Three charges, L = 1 with even parity, symmetric: from a local energy fitted at a few configurations to a proof

Particles 1, 2 and 3 move with masses 1, 1 and 0.2 and charges −1, −1 and 2, and their centre of mass is at rest. The distances of 1 and 2 from 3 are a and b, and from each other u. Throughout, ∇² stands for Σ∇ᵢ²/mᵢ and ∇f·∇g for Σ∇ᵢf·∇ᵢg/mᵢ, summed over the moving particles. E is the lowest level with orbital angular momentum 1 and even parity whose spatial wave function is symmetric in 1 and 2. In units with ħ = 1, in which the Coulomb energy of unit charges at unit distance is 1,
  H = −∇²/2 + V, with V = −2/a − 2/b + 1/u.
A large variational calculation gives E ≈ −0.100813 (computed), and the continuum for this symmetry starts at −1/12 (the symmetry rules out s orbitals). The task is to prove a lower bound without a basis set.

Use Hylleraas's coordinates s = a + b, t = a − b and u. Let p = ab, and let c = (a² + b² − u²)/(2ab) be the cosine of the angle at 3. So V = 1/u − 2s/p, and the configurations are |t| ≤ u ≤ s. The Cartesian coordinates x₁, y₁, x₂, y₂ are measured from 3. The lowest state with angular momentum 0 about the z axis is unique and has no nodes beyond those that its symmetry forces, so it is χ times a function of s, t and u that is even in t, where χ = (x₁y₂ − y₁x₂)st. As ∇²χ = 0, ∇²(χf) = χΔf, where Δf = ∇²f + 2∇χ·∇f/χ. Then
  |∇s|² = 12 + 10c, |∇t|² = 12 − 10c, |∇u|² = 2, ∇s·∇t = 0, ∇s·∇u = s(1 − c)/u, ∇t·∇u = t(1 + c)/u, Δs = 24/s + 24s/p + 20c/s, Δt = 24/t − 24t/p − 20c/t, Δu = 12/u.

The local energy of φ = χ exp(−S) is
  W = Hφ/φ = V + ΔS/2 − |∇S|²/2.
For any state ψ of this form, integration by parts gives ⟨ψ|H − W|ψ⟩ = ∫|∇ψ − ψ∇φ/φ|²/2 ≥ 0, so E ≥ inf W (Barta's inequality). Here S must be finite inside the region. It may have cusps, but no kink across a surface, which would add a delta function to W. It is easy to choose the coefficients that maximize the lowest W on a sample of configurations, but that proves nothing, since the optimum tends to push W down wherever it is not sampled. So minimize W numerically to find a counterexample, a simple configuration where W is lower, add it to the sample, and optimize again. The coefficients are rounded one at a time, optimizing the rest again. Rounding can lower W a little. The final bound is a round number just below inf W, and its gap to E comes from the printed numbers. Where W can diverge, the constraint is that its leading coefficient is not negative. Limits are for ε → 0⁺.

Take S = αs + βu + γt²/u + δ ln(20 + s), for which
  ∂S/∂s = α + δ/(20 + s),
  ∂S/∂t = 2γt/u,
  ∂S/∂u = β − γt²/u²,
  ΔS = 24α/s − 4γt²(1 + c)/u³ − 8γt²/u³ + 12(β + 6γ)/u + 24αs/p + 20αc/s − 48γt²/(up) − 60γc/u + 24δ/(s(20 + s)) + 24δs/(p(20 + s)) + 20δc/(s(20 + s)) − 12δ/(20 + s)² − 10δc/(20 + s)².
The last two terms of S were picked by scanning about 18 simple ones, with constants sized from the variational wave function. That scan already optimized S over all configurations, and proved E ≥ −0.1214 with
  S = 0.103s + 0.04u − 0.032t²/u + 1.8 ln(20 + s).
Here the coefficients are found again from a sample, and the known optimum's gap to E sets how finely to round, and when to stop.

Begin with a sample of typical configurations, drawn at random from the variational wave function and moved to the nearest points of a coarse grid:
  s = 64, t = 20, u = 60 (137° apart as seen from 3): W ≈ −0.122 + 0.904α + 0.1β + 0.784γ + 0.0104δ − (1.53α + 0.603β − 0.0671γ + 0.0182δ)² − (0.797β − 0.0512γ)² − (2.07γ)²
  s = 44, t = 20, u = 40 (124° apart as seen from 3): W ≈ −0.2042 + 1.52α + 0.15β + 0.6664γ + 0.02297δ − (1.785α + 0.4813β − 0.1203γ + 0.0279δ)² − (0.8765β − 0.09435γ)² − (2.966γ)²
  s = 40, t = 20, u = 40 (in line on opposite sides of 3): W ≈ −0.242 + 1.65α + 0.15β + 0.825γ + 0.0272δ − (α + β − 0.25γ + 0.0167δ)² − (3.32γ)²
  s = 50, t = 20, u = 30 (58° apart as seen from 3): W ≈ −0.15714 + 1.4876α + 0.2β − 0.037743γ + 0.019493δ − (2.9358α + 0.13517β − 0.060074γ + 0.04194δ)² − (0.99082β + 0.24316γ)² − (2.3544γ)²
  s = 60, t = 40, u = 50 (84° apart as seen from 3): W ≈ −0.22 + 1.657α + 0.12β − 0.9554γ + 0.01969δ − (2.55α + 0.2118β − 0.1356γ + 0.03187δ)² − (0.9773β + 0.09486γ)² − (3.683γ)²

Round 1. The best coefficients for the sample are about δ = −10, γ = −0.019, β = −0.013 and α = 0.273, and the lowest W in it is then −0.0957. That is above the computed E, so W must be lower somewhere else.
A counterexample is s = 2ε, t = ε, u = 2ε (both at 3, in line on opposite sides of 3), where
  εW → 33α + 3β + 16.5γ + 1.65δ − 29/6.
With these coefficients that is −13, so W → −∞. Add it to the sample.

Round 2. The best coefficients for the sample are about δ = 1.2, γ = −0.026, β = 0.02 and α = 0.098, and the lowest W in it is then −0.1041.
A counterexample is s = 1/ε + ε, t = 1/ε, u = 1/ε (particle 2 at 3, particle 1 far away, in line on the same side of 3), where
  εW → 24α − 48γ − 4.
With these coefficients that is −0.40, so W → −∞. Add it to the sample.

Round 3. The best coefficients for the sample are about δ = 1.1, γ = −0.032, β = 0.05 and α = 0.103, and the lowest W in it is then −0.1063.
A counterexample is s = ε, t = 0, u = ε (both at 3, in line on opposite sides of 3), where
  εW → 50α + 6β + 66γ + 5δ/2 − 7.
With these coefficients that is −0.91, so W → −∞. Add it to the sample.

Round 4. The best coefficients for the sample are about δ = 1.6, γ = −0.034, β = 0.06 and α = 0.099, and the lowest W in it is then −0.1098.
A counterexample is s = 3, t = 0, u = 3 (in line on opposite sides of 3), where
  W ≈ −2.33333 + 16.6667α + 2β + 22γ + 0.722747δ − (α + β + 0.0434783δ)².
With these coefficients that is −0.2072. Add it to the sample.

Round 5. The best coefficients for the sample are about δ = 1.8, γ = −0.035, β = 0.068 and α = 0.097, and the lowest W in it is then −0.1111.
A counterexample is s = 8, t = 0, u = 8 (in line on opposite sides of 3), where
  W ≈ −0.875 + 6.25α + 0.75β + 8.25γ + 0.22194δ − (α + β + 0.035714δ)².
With these coefficients that is −0.1596. Add it to the sample.

Round 6. The best coefficients for the sample are about δ = 1.6, γ = −0.0305, β = 0.067 and α = 0.106, and the lowest W in it is then −0.1138.
A counterexample is s = 1.07/ε, t = 0, u = 0.07/ε (both far away, 8° apart as seen from 3), where
  W tends to about −(3.31α + 0.0198β)² − (β)².
With these coefficients that is −0.1285. Add it to the sample.

Round 7. The best coefficients for the sample are about δ = 1.9, γ = −0.0336, β = 0.066 and α = 0.0995, and the lowest W in it is then −0.1137.
A counterexample is s = 13, t = 0, u = 13 (in line on opposite sides of 3), where
  W ≈ −0.53846 + 3.8462α + 0.46154β + 5.0769γ + 0.11563δ − (α + β + 0.030303δ)².
With these coefficients that is −0.1260. Add it to the sample.

Round 8. The best coefficients for the sample are about δ = 2, γ = −0.0335, β = 0.057 and α = 0.1, and the lowest W in it is then −0.1152.
A counterexample is s = 60, t = 0, u = 30 (60° apart as seen from 3), where
  W ≈ −0.1 + 1.083α + 0.2β + 0.7γ + 0.01221δ − (2.915α + 0.1715β + 0.03644δ)² − (0.9852β)².
With these coefficients that is −0.1225. Add it to the sample.

Round 9. The best coefficients for the sample are about δ = 1.7, γ = −0.0313, β = 0.036 and α = 0.1041, and the lowest W in it is then −0.1205.
No configuration is much lower now. With S = 0.1041s + 0.036u − 0.0313t²/u + 1.7 ln(20 + s), the inequality W ≥ −0.123, with its denominators cleared, was verified rigorously for all configurations by Bernstein subdivision. That proves E ≥ −0.123, which leaves a gap of 0.022 to the computed E. This bound is worse than the −0.1214 that the scan had already proved. Without rounding, the lowest W in the sample could reach −0.1205 (computed). So no coefficients can give more than about that, and the rest of the gap needs more terms.